How much charge puts AlN¹⁹⁺'s 2pπ level at −28.125?

An electron in ℝ³ has H = −½Δ − λ(13/r_A + 7/r_B) in atomic units, with A and B fixed 0.2 apart. 2pπ is the lowest level with axial angular momentum 1. We enclose the coupling λ at which its energy is −28.125.

Bounds are rounded outwards (lower ones down, upper ones up), and the denominator ⟨P·WP⟩ is rounded down. Gaps come from the printed bounds.

Put ξ = (r_A+r_B)/0.2, η = (r_B−r_A)/0.2 and ψ = (x+iy)e^(−0.75ξ)P(ξ,η), with AB along z. Times 2r_Ar_B, the equation becomes LP = λWP, with W = 4ξ + 1.2η ≥ 2.8 and
LP = −(ξ²−1)(P_ξξ − 1.5P_ξ) − 4ξ(P_ξ − 0.75P) − (1−η²)(P_ηη − 0.5625P) + 4ηP_η.
L is symmetric for the weight [(ξ²−1)(1−η²)]e^(−1.5ξ), under which ξ and η are independent, with ⟨ξ⟩ = 13/5, ⟨ξ²⟩ = 119/15, ⟨ξ³⟩ = 1277/45, ⟨ξ⁴⟩ = 5309/45, ⟨η²⟩ = 1/5, ⟨η⁴⟩ = 3/35, ⟨η⁶⟩ = 1/21 and ⟨η⁸⟩ = 1/33.

λ is the lowest eigenvalue of this problem, and Temple's bound needs a floor ρ under the second. The values of 1/λ are the eigenvalues of the attraction relative to −½Δ + 28.125. For one charge Z they are (2/15)Z times 1/2 (once), 1/3, 1/4, …, from hydrogen's levels at m = 1. By Weyl's inequality, the sum's second is at most A's second plus B's first. So 1/λ₂ ≤ (26/15)(1/3) + (14/15)(1/2), and ρ = 45/47 will do. Adding the two top ones already gives λ ≥ 3/4.

L acts as
L(1) = 0.5625 + 3ξ − 0.5625η²,
L(η) = 4.5625η + 3ξη − 0.5625η³,
L(η²) = −2 + 10.5625η² + 3ξη² − 0.5625η⁴,
L(ξ) = −1.5 − 3.4375ξ + 4.5ξ² − 0.5625ξη²,
so P = 35 + ξ + 9η + 3η² has LP = 12.1875 + 101.5625ξ + 41.0625η + 4.5ξ² + 27ξη + 12η² + 8.4375ξη² − 5.0625η³ − 1.6875η⁴ and WP = 140ξ + 42η + 4ξ² + 37.2ξη + 10.8η² + 12ξη² + 3.6η³.
Then ⟨P·LP⟩/⟨P·WP⟩ ≈ 12527.14/15894.21, the mean, is between 0.78815 and 0.78816, so λ ≤ 0.78816. The residual f = LP − 0.79WP is
12.1875 − 9.0375ξ + 7.8825η + 1.34ξ² − 2.388ξη + 3.468η² − 1.0425ξη² − 7.9065η³ − 1.6875η⁴.
Averaged over η, f² is about 167.20 − 240.04ξ + 120.81ξ² − 24.779ξ³ + 1.7956ξ⁴, and its exact coefficients give ⟨f²⟩ ≤ 10.3. The variance is at most ⟨f²/W⟩/⟨P·WP⟩, and W ≥ 2.8 puts that under 10.3/(2.8×15894.21) ≤ 0.000232. Temple's bound, mean − variance/(ρ − mean), is λ ≥ 0.78815 − 0.000232/(45/47 − 0.78816) ≥ 0.7867.

Goerisch's device recovers what W ≥ 2.8 wastes: for any polynomial w, ⟨f²/W⟩ ≤ 2⟨fw⟩ − ⟨Ww²⟩ + ⟨(f−Ww)²⟩/2.8. From 3.68 at w = 0, the best w of degrees (0,1) in ξ and η gives 3.04 (λ ≥ 0.78702), (1,2) gives 2.28 (λ ≥ 0.78730), (1,4) gives 2.12 (λ ≥ 0.78736), (2,6) gives 1.17 (λ ≥ 0.78771) and (4,8) gives 0.840 (λ ≥ 0.78783).

At w = 0, dropping any term but the 35 from 35 + ξ + 9η + 3η² leaves [0.753, 0.793] without 9η, [0.7816, 0.7885] without 3η² and [0.7823, 0.7887] without ξ.

Lehmann's method maximizes Temple's bound over all P of given degrees in ξ and η, still with ρ = 45/47. The small w has the same degrees as P, and the large w, which the gap refers to, one more in ξ and two more in η. Each row raises whichever degree turns out to help more.
degrees | λ ≥ (small w) | λ ≥ (large w) | λ ≤ | gap/λ | time
(0,0) | 0.747 | 0.776 | 0.794 | 2.3% | 2 ms
(0,1) | 0.7788 | 0.7848 | 0.7889 | 0.52% | 2 ms
(0,2) | 0.7839 | 0.7864 | 0.7886 | 0.28% | 3 ms
(1,2) | 0.78739 | 0.78777 | 0.78815 | 0.048% | 8 ms
(2,2) | 0.78787 | 0.78800 | 0.78811 | 0.014% | 20 ms
(3,2) | 0.787977 | 0.788055 | 0.788106 | 0.0065% | 30 ms
(3,3) | 0.788064 | 0.788081 | 0.788103 | 0.0028% | 50 ms
(4,3) | 0.7880896 | 0.7880952 | 0.7881021 | 0.00088% | 80 ms
(5,3) | 0.7880968 | 0.7880993 | 0.7881019 | 0.00033% | 0.1 s

By scaling, charges 13 and 7 at the distance 0.2λ have the energy (−28.125)/λ². By the virial theorem, distance times energy falls as they part, so AlN¹⁹⁺ at 0.2 has 2pπ below (−28.125)/0.788102 ≤ −35.68.